Bottom of the lowest band, from local energies, in a triclinic lattice with space group P1̄

A particle in the infinite continuum has H = −∇² + V, where

V = 1.5 C₁ + C₂ + 1.5 C₃
C₁ = cos x
C₂ = cos y
C₃ = cos z

The coordinates are the phases bᵢ·r of the cell's reciprocal basis, so ∇² = ∂x² + 0.5∂x∂y + 0.25∂x∂z + 1.25∂y² + 0.75∂y∂z + 1.5∂z², with energies in units of ħ²b₁²/2m. Reciprocal vectors G = (h, j, l) have integer entries, and |G|² = h² + 0.5hj + 0.25hl + 1.25j² + 0.75jl + 1.5l². Bound the least energy E₀, which is measured from V's mean.

Bounds are rounded outwards (lower ones down, upper ones up). Percentages come from the printed numbers.

Term by term, V ≥ v = −(1.5×1 + 1×1 + 1.5×1) = −4. To improve on E₀ ≥ −4, write H = (∇ + ∇S)†·(∇ + ∇S) + ε, with S real and periodic. Here ε = V + ∇²S − |∇S|² is the local energy of exp(−S). The first term is nonnegative and annihilates exp(−S), so min ε ≤ E₀ ≤ max ε (Barta).

Build S from C₁, C₂ and C₃. Each symmetrized wave C below has −∇²C = tC, so its coefficient in ∇Cᵢ·∇Cⱼ is that in CᵢCⱼ times (tᵢ + tⱼ − t)/2.

wave | t | size at most
C₁ | 1 | 1
C₂ | 1.25 | 1
C₃ | 1.5 | 1
C₄ = cos(x − y) | 1.75 | 1
C₅ = cos(y − z) | 2 | 1
C₆ = cos(x − z) | 2.25 | 1
C₇ = cos(x + y) | 2.75 | 1
C₈ = cos(x + z) | 2.75 | 1
C₉ = cos(y + z) | 3.5 | 1
C₁₀ = cos 2x | 4 | 1
C₁₁ = cos 2y | 5 | 1
C₁₂ = cos 2z | 6 | 1

C₁² = 1/2 + (1/2) C₁₀, so |∇C₁|² = 1/2 − (1/2) C₁₀
C₁C₂ = (1/2) C₄ + (1/2) C₇, so ∇C₁·∇C₂ = (1/8) C₄ − (1/8) C₇
C₁C₃ = (1/2) C₆ + (1/2) C₈, so ∇C₁·∇C₃ = (1/16) C₆ − (1/16) C₈
C₂² = 1/2 + (1/2) C₁₁, so |∇C₂|² = 5/8 − (5/8) C₁₁
C₂C₃ = (1/2) C₅ + (1/2) C₉, so ∇C₂·∇C₃ = (3/16) C₅ − (3/16) C₉
C₃² = 1/2 + (1/2) C₁₂, so |∇C₃|² = 3/4 − (3/4) C₁₂

For S = s₁C₁ + s₂C₂ + s₃C₃, ε has mean −0.5 s₁² − 0.625 s₂² − 0.75 s₃², and its terms include C₁ times 1.5 − s₁, C₂ times 1 − 1.25 s₂ and C₃ times 1.5 − 1.5 s₃.

The coefficients 1.5, 0.8 and 1 would make ∇²S cancel V. Tuned for a term-by-term estimate, S = 0.37 C₁ + 0.31 C₂ + 0.39 C₃ gives
ε = −0.2425875 + 1.13 C₁ + 0.6125 C₂ + 0.915 C₃ − 0.028675 C₄ − 0.0453375 C₅ − 0.0180375 C₆ + 0.028675 C₇ + 0.0180375 C₈ + 0.0453375 C₉ + 0.06845 C₁₀ + 0.0600625 C₁₁ + 0.114075 C₁₂.
The waves add up to at most 3.085 in size, so E₀ ≥ −3.33.

Tuned for the true minimum, S = 0.66 C₁ + 0.41 C₂ + 0.52 C₃ gives
ε = −0.5256625 + 0.84 C₁ + 0.4875 C₂ + 0.72 C₃ − 0.06765 C₄ − 0.07995 C₅ − 0.0429 C₆ + 0.06765 C₇ + 0.0429 C₈ + 0.07995 C₉ + 0.2178 C₁₀ + 0.1050625 C₁₁ + 0.2028 C₁₂.
At (π, π, π), ε ≈ −2.05, and subdivision proves −2.17 ≤ ε ≤ 2.1 everywhere.

Since min ε is concave in S, it can be maximized numerically, and then proved by subdivision. The listed waves join S in order of their terms' sizes in the last ε above. The shortfall is measured from the upper end of −1.6168 ≤ E₀ ≤ −1.6167, which Ritz's method and a Schur complement give in 565 fully symmetric functions (the ground state is positive, so it has that symmetry).

waves in S | rounded coefficients of C₁, C₂, C₃ | E₀ ≥ | relative shortfall | time
C₁, C₂ and C₃ | 0.66, 0.41, 0.52 | −2.17 | 34% | 79 ms
+ C₁₀, C₁₂ | 0.88, 0.42, 0.68 | −2.00 | 24% | 89 ms
+ C₅, C₉, C₁₁ | 0.88, 0.54, 0.68 | −1.85 | 14% | 0.2 s
+ C₄, C₆, C₇, C₈ | 0.89, 0.55, 0.68 | −1.76 | 8.9% | 0.3 s
+ 12 more from the previous row's ε | 0.99, 0.61, 0.75 | −1.679 | 3.9% | 2.1 s
+ 24 more from the previous row's ε | 1.0, 0.65, 0.79 | −1.645 | 1.8% | 1.6 s

Second-order perturbation theory gives −1.5²×(1/2)/1 − 1²×(1/2)/1.25 − 1.5²×(1/2)/1.5 ≈ −2.275, which is provably too low, by about 41% of |E₀|.

Scale V by λ, and compare the first row's bound and relative shortfall with those of the Schur complement on the 4 functions of least t, which lowers λV among the rest to a floor proved afresh for each λ. Barta's bounds use the unrounded coefficients.

λ | E₀ at most | floor of λV | rounded coefficients in S | Barta | Schur
0.25 | −0.1369 | −1 | 0.28, 0.16, 0.20 | −0.284 (107%) | −0.1434 (4.7%)
1 | −1.6167 | −4 | 0.66, 0.41, 0.52 | −2.17 (34%) | −2.90 (79%)
4 | −10.8 | −16 | 1.4, 0.91, 1.1 | −11.9 (10%) | −17.4 (61%)
16 | −53.4 | −64 | 2.9, 1.9, 2.4 | −55.3 (3.6%) | −76.4 (43%)

Barta's bound is the higher only at λ = 1, 4 and 16.